Temple and Schur bounds for Cu₅ as a bow tie

All 5 sites are Cu²⁺ (s = 1/2). H = Σ J Sᵢ·Sⱼ over 6 bonds (model values, cm⁻¹):
J = 45 on 1–2
J = 40 on 1–3, 1–4, 1–5, 2–3
J = 35 on 4–5
Bound E(S), the lowest energy of total spin S, and find the ground state's spin.

Bounds are rounded outwards (lower ones down, upper ones up), and the squared elements w and the terms of Schur's sum are rounded up. Errors and differences come from the printed numbers.

With S(…) summing spins, H is H₀ = 40 S₂·S₃ + 35 S₄·S₅ + 40 S₁·S(2,3,4,5) plus V = 5 S₁·S₂. If S(2,3), S(4,5) and S(2,3,4,5) have spins a, b and c, H₀ has Kambe's levels ε = 20 a(a+1) + 17.5 b(b+1) − 20 c(c+1) + 20 S(S+1) − 71.25. Also 5 S₁·S₂ ≥ −5×(1/2)×(1/2 + 1) = −3.75.

By Weyl, a sector's nth level is at least its nth ε − 3.75; ρ is this bound for n = 2. Its first Kambe state has ⟨H⟩ = η ≥ E, where each bond of V adds J × projection factors × the dot product of the groups it joins. V's squared elements w to other states follow from 6j symbols, and only nonzero ones are listed. Temple gives E ≥ η − Σw/(ρ − η) if η < ρ. The Schur complement gives E ≥ L if L < ρ and Σ w/(ε − 3.75 − L) ≤ η − L.

S = 1/2, 5 multiplets: (a, b, c) = (0, 1, 1) at ε = −61.25, (0, 0, 0) at −56.25, (1, 0, 1) at −56.25, (1, 1, 1) at −21.25, …
  η = −61.25 + 0 = −61.25, and ρ = −60.
  To (1, 1, 1) at −21.25: w = 5²×1/8 = 3.125
  To (1, 1, 0) at 18.75: w = 5²×1/16 = 1.5625
  Temple: E ≥ −61.25 − 4.6875/1.25 ≥ −65.000.
  Schur: L = −61.3565 works, as 3.125/36.3565 + 1.5625/76.3565 ≤ 0.08596 + 0.02047 = 0.10643 ≤ 0.1065.

S = 3/2, 4 multiplets: (a, b, c) = (1, 1, 2) at ε = −41.25, (0, 1, 1) at −1.25, (1, 0, 1) at 3.75, (1, 1, 1) at 38.75.
  η = −41.25 + 5×(1/4)×(−3/2) = −43.125, and ρ = −5.
  To (0, 1, 1) at −1.25: w = 5²×5/32 < 3.907
  To (1, 1, 1) at 38.75: w = 5²×5/64 < 1.954
  Temple: E ≥ −43.125 − 5.861/38.125 ≥ −43.279.
  Schur: L = −43.253 works, as 3.907/38.253 + 1.954/78.253 ≤ 0.1022 + 0.025 = 0.1272 ≤ 0.128.

Diagonalization certifies −61.3526 ≤ E(1/2) ≤ −61.3525. Errors from that upper end, relative to η − E ≈ −61.25 + 61.3525 = 0.1025, with Schur and Ritz keeping the lowest Kambe states exactly:
  Weyl: ≥ −65 (3559%)
  Temple: ≥ −65.000 (3559%)
  1 to 3 states: ≥ −61.3565 (3.9%), ≤ −61.25 (100%)
  4 states: ≥ −61.3537 (1.2%), ≤ −61.330 (22%)
Second-order perturbation theory, −61.25 − 3.125/40 − 1.5625/80 ≈ −61.3477, is too high by 4.7% of η − E.

For other spins Weyl gives E(5/2) ≥ 55 from (1, 1, 2). So S = 1/2 is lowest, by between −43.253 + 61.3525 = 18.0995 and −43.125 + 61.3526 = 18.2276 cm⁻¹.